Handy–Bessis bounds for the asymmetric double well x⁶ + 2x⁴ + 8x³ + 2x²

A particle on the whole line has H = ½p² + V, with V = x⁶ + 2x⁴ + 8x³ + 2x² and ħ = m = 1. V has a local minimum of −3.82 at x ≈ −1.22; a local minimum of 0 at x = 0; a local maximum of 0.0203 at x ≈ −0.177. Bound the lowest level, E₀.

Bounds, including derived ones, are rounded outwards (lower ones down, upper ones up). Widths come from the printed numbers.

The lowest state has no node, so μₜ = ∫xᵗψ dx are the moments of a positive measure. For a test function h, (H − E)h = R with
  R = −0.5h″ + (x⁶ + 2x⁴ + 8x³ + 2x² − E)h.
At E = E₀, ∫Rψ dx = 0. Taking h = xᵗ gives
  μₜ₊₆ + 2μₜ₊₄ + 8μₜ₊₃ + 2μₜ₊₂ − Eμₜ − 0.5t(t − 1)μₜ₋₂ = 0
With μ₀ = 1, in terms of E, μ₁, μ₂, μ₃, μ₄ and μ₅,
  μ₆ = E − 2μ₂ − 8μ₃ − 2μ₄
  μ₇ = Eμ₁ − 2μ₃ − 8μ₄ − 2μ₅
  μ₈ = 1 − 2E + 4μ₂ + Eμ₂ + 16μ₃ + 2μ₄ − 8μ₅
  μ₉ = −8E + 3μ₁ − 2Eμ₁ + 16μ₂ + 68μ₃ + Eμ₃ + 32μ₄ + 2μ₅

Their Hankel matrix must be positive. For instance,
  μ₄μ₆ − μ₅² = Eμ₄ − 2μ₂μ₄ − 8μ₃μ₄ − 2μ₄² − μ₅² ≥ 0
Where that fails, some h has R > 0, which the integral above forbids at E₀. At E = −2,
  h = x⁶ + 2x⁵ − 2x⁴ − 3x³ + 3x² + 2x + 2.6
  h″ = 30x⁴ + 40x³ − 24x² − 18x + 6
  R = x¹² + 2x¹¹ + 9x⁹ + 17x⁸ − 16x⁷ − 17.4x⁶ + 26x⁵ + 8.2x⁴ − 1.2x³ + 23.2x² + 13x + 2.2
R is positive, with minimum 0.41 at x ≈ −0.278. As h > 0 too, the local energy E + R/h exceeds E, and E₀ > −2 (Barta).
At E = 0,
  h = x⁸ + 4x⁷ + 2x⁶ − 6x⁵ − 2x⁴ + 1.4x³ − x² + 7.6x − 1
  h″ = 56x⁶ + 168x⁵ + 60x⁴ − 120x³ − 24x² + 8.4x − 2
  R = x¹⁴ + 4x¹³ + 4x¹² + 10x¹¹ + 36x¹⁰ + 13.4x⁹ − 49x⁸ − 17.6x⁷ − 23.8x⁶ − 74x⁵ + 26.8x⁴ + 67.2x³ + 10x² − 4.2x + 1
R is positive, with minimum 0.44 at x ≈ −0.608. Here h changes sign at x ≈ −1.86 and 0.134. Kept only where h < 0, so that hR < 0, the test function is a trial state of energy below E, so E₀ < 0.
The table has the best bounds found as more moments are used, each with an exactly checked h. Diagonalization guides the search for E. The interval's width is relative to the first excitation energy, E₁ − E₀ ≈ 2.82.

moments up to | matrix size | E₀ | width | seconds
x⁶ | 4 | ≥ −3.9 | — | 0.02
x⁸ | 5 | ≥ −3.9 | — | 0.03
x¹⁰ | 6 | ≥ −2.9 | — | 0.03
x¹² | 7 | [−1.8, 0.9] | 0.96 | 0.04
x¹⁴ | 8 | [−1.8, −0.2] | 0.57 | 0.04
x¹⁶ | 9 | [−1.31, −0.59] | 0.26 | 0.05
x²⁰ | 11 | [−1.06, −0.90] | 0.057 | 0.08
x²⁴ | 13 | [−0.967, −0.938] | 0.010 | 0.1
x²⁸ | 15 | [−0.9614, −0.9564] | 0.0018 | 0.1
x³² | 17 | [−0.9593, −0.95846] | 3.0×10⁻⁴ | 0.2
x⁴⁰ | 21 | [−0.958738, −0.958717] | 7.4×10⁻⁶ | 0.4

Any positive factor may multiply both the measure and the test function, which changes the recursion. With moments up to x²⁰, and factors scaled to the diagonalized state's size:

factor | E₀ | width
exp(−0.1x²) | [−1.04, −0.89] | 0.053
exp(−0.3x²) | [−1.002, −0.88] | 0.043
exp(−0.6x²) | [−0.984, −0.89] | 0.033
exp(−0.03x⁴) | [−1.02, −0.915] | 0.037
exp(−0.1x⁴) | [−0.969, −0.935] | 0.012
exp(−0.2x⁴) | [−0.9601, −0.9550] | 0.0018

With the factor exp(−0.2x⁴),
  R = −0.5h″ + 0.8x³h′ + (0.68x⁶ + 2x⁴ + 8x³ + 3.2x² − E)h
  0.68μₜ₊₆ + 2μₜ₊₄ + 8μₜ₊₃ + 0.8(t + 4)μₜ₊₂ − Eμₜ − 0.5t(t − 1)μₜ₋₂ = 0
At E = −1,
  h = x⁸ + 1.6x⁷ − 3x⁶ − 1.7x⁵ + 3.3x⁴ − 1.6x³ + 4.2x² − 7.18x + 4.577
  h′ = 8x⁷ + 11.2x⁶ − 18x⁵ − 8.5x⁴ + 13.2x³ − 4.8x² + 8.4x − 7.18
  h″ = 56x⁶ + 67.2x⁵ − 90x⁴ − 34x³ + 39.6x² − 9.6x + 8.4
  R = 0.68x¹⁴ + 1.088x¹³ − 0.04x¹² + 10.044x¹¹ + 18.644x¹⁰ − 14.408x⁹ − 27.144x⁸ + 7.6776x⁷ − 11.16764x⁶ − 25.02x⁵ + 20.174x⁴ + 23.296x³ − 0.9536x² − 2.38x + 0.377
R is positive, with minimum 0.0028 at x ≈ −0.644. Also h > 0, so E₀ > −1.
At E = −0.6,
  h = x⁶ − 3x⁵ + 7x³ − 8x² + 13x − 4
  h′ = 6x⁵ − 15x⁴ + 21x² − 16x + 13
  h″ = 30x⁴ − 60x³ + 42x − 16
  R = 0.68x¹² − 2.04x¹¹ + 2x¹⁰ + 6.76x⁹ − 21.44x⁸ + 1.24x⁷ + 37.88x⁶ − 0.6x⁵ + 42.6x⁴ + 54.2x³ − 17.6x² − 13.2x + 5.6
R is positive, with minimum 0.39 at x ≈ −0.791. Here h changes sign at x ≈ −1.82 and 0.365, so E₀ < −0.6.

moments up to | E₀ with this factor | width | seconds
x⁶ | ≥ −3.2 | — | 0.01
x⁸ | [−1.9, 6.0] | 2.8 | 0.03
x¹⁰ | [−1.9, −0.2] | 0.60 | 0.03
x¹² | [−1.31, −0.68] | 0.22 | 0.04
x¹⁴ | [−0.995, −0.78] | 0.076 | 0.04
x¹⁶ | [−0.987, −0.928] | 0.021 | 0.05
x²⁰ | [−0.9601, −0.9550] | 0.0018 | 0.08
x²⁴ | [−0.95899, −0.95865] | 1.2×10⁻⁴ | 0.1
x²⁸ | [−0.9587309, −0.958709] | 7.8×10⁻⁶ | 0.2
x³² | [−0.9587280, −0.95872664] | 4.8×10⁻⁷ | 0.2
x⁴⁰ | [−0.95872703, −0.95872702] | 3.5×10⁻⁹ | 0.4

Let E* be the lowest level for V = x⁶ + 2x⁴ + 4x³ + 2x². With test functions exp(−0.2x⁴) h,
  R = −0.5h″ + 0.8x³h′ + (0.68x⁶ + 2x⁴ + 4x³ + 3.2x² − E)h
  0.68μₜ₊₆ + 2μₜ₊₄ + 4μₜ₊₃ + 0.8(t + 4)μₜ₊₂ − Eμₜ − 0.5t(t − 1)μₜ₋₂ = 0
  μ₆ = (25E − 80μ₂ − 100μ₃ − 50μ₄)/17
  μ₇ = (25Eμ₁ − 100μ₃ − 100μ₄ − 50μ₅)/17
  μ₈ = (425 − 1250E + 4000μ₂ + 425Eμ₂ + 5000μ₃ + 460μ₄ − 1700μ₅)/289
At E = 0.7,
  h = x⁴ + x³ − 3x² − 2x + 4
  h′ = 4x³ + 3x² − 6x − 2
  h″ = 12x² + 6x − 6
  R = 0.68x¹⁰ + 0.68x⁹ − 0.04x⁸ + 4.64x⁷ + 7.12x⁶ − 10.4x⁵ − 15.1x⁴ + 7.3x³ + 8.9x² − 1.6x + 0.2
R is positive, with minimum 0.13 at x ≈ 0.0834. Also h > 0, so E* > 0.7.
At E = 1.3,
  h = x⁶ + x⁵ − 6x⁴ − 6x³ + 16x² + 10.6x − 17
  h′ = 6x⁵ + 5x⁴ − 24x³ − 18x² + 32x + 10.6
  h″ = 30x⁴ + 20x³ − 72x² − 36x + 32
  R = 0.68x¹² + 0.68x¹¹ − 2.08x¹⁰ + 1.92x⁹ + 10.88x⁸ − 21.592x⁷ − 43.26x⁶ + 50.3x⁵ + 78x⁴ − 27.8x³ − 39.2x² + 4.22x + 6.1
R is positive, with minimum 0.087 at x ≈ 0.585. Here h changes sign at x ≈ −1.67 and 1.04, so E* < 1.3.
Moments up to x⁴⁰ put E* in [1.06600976, 1.06600977], and E* − E₀ in [2.02473678, 2.02473680].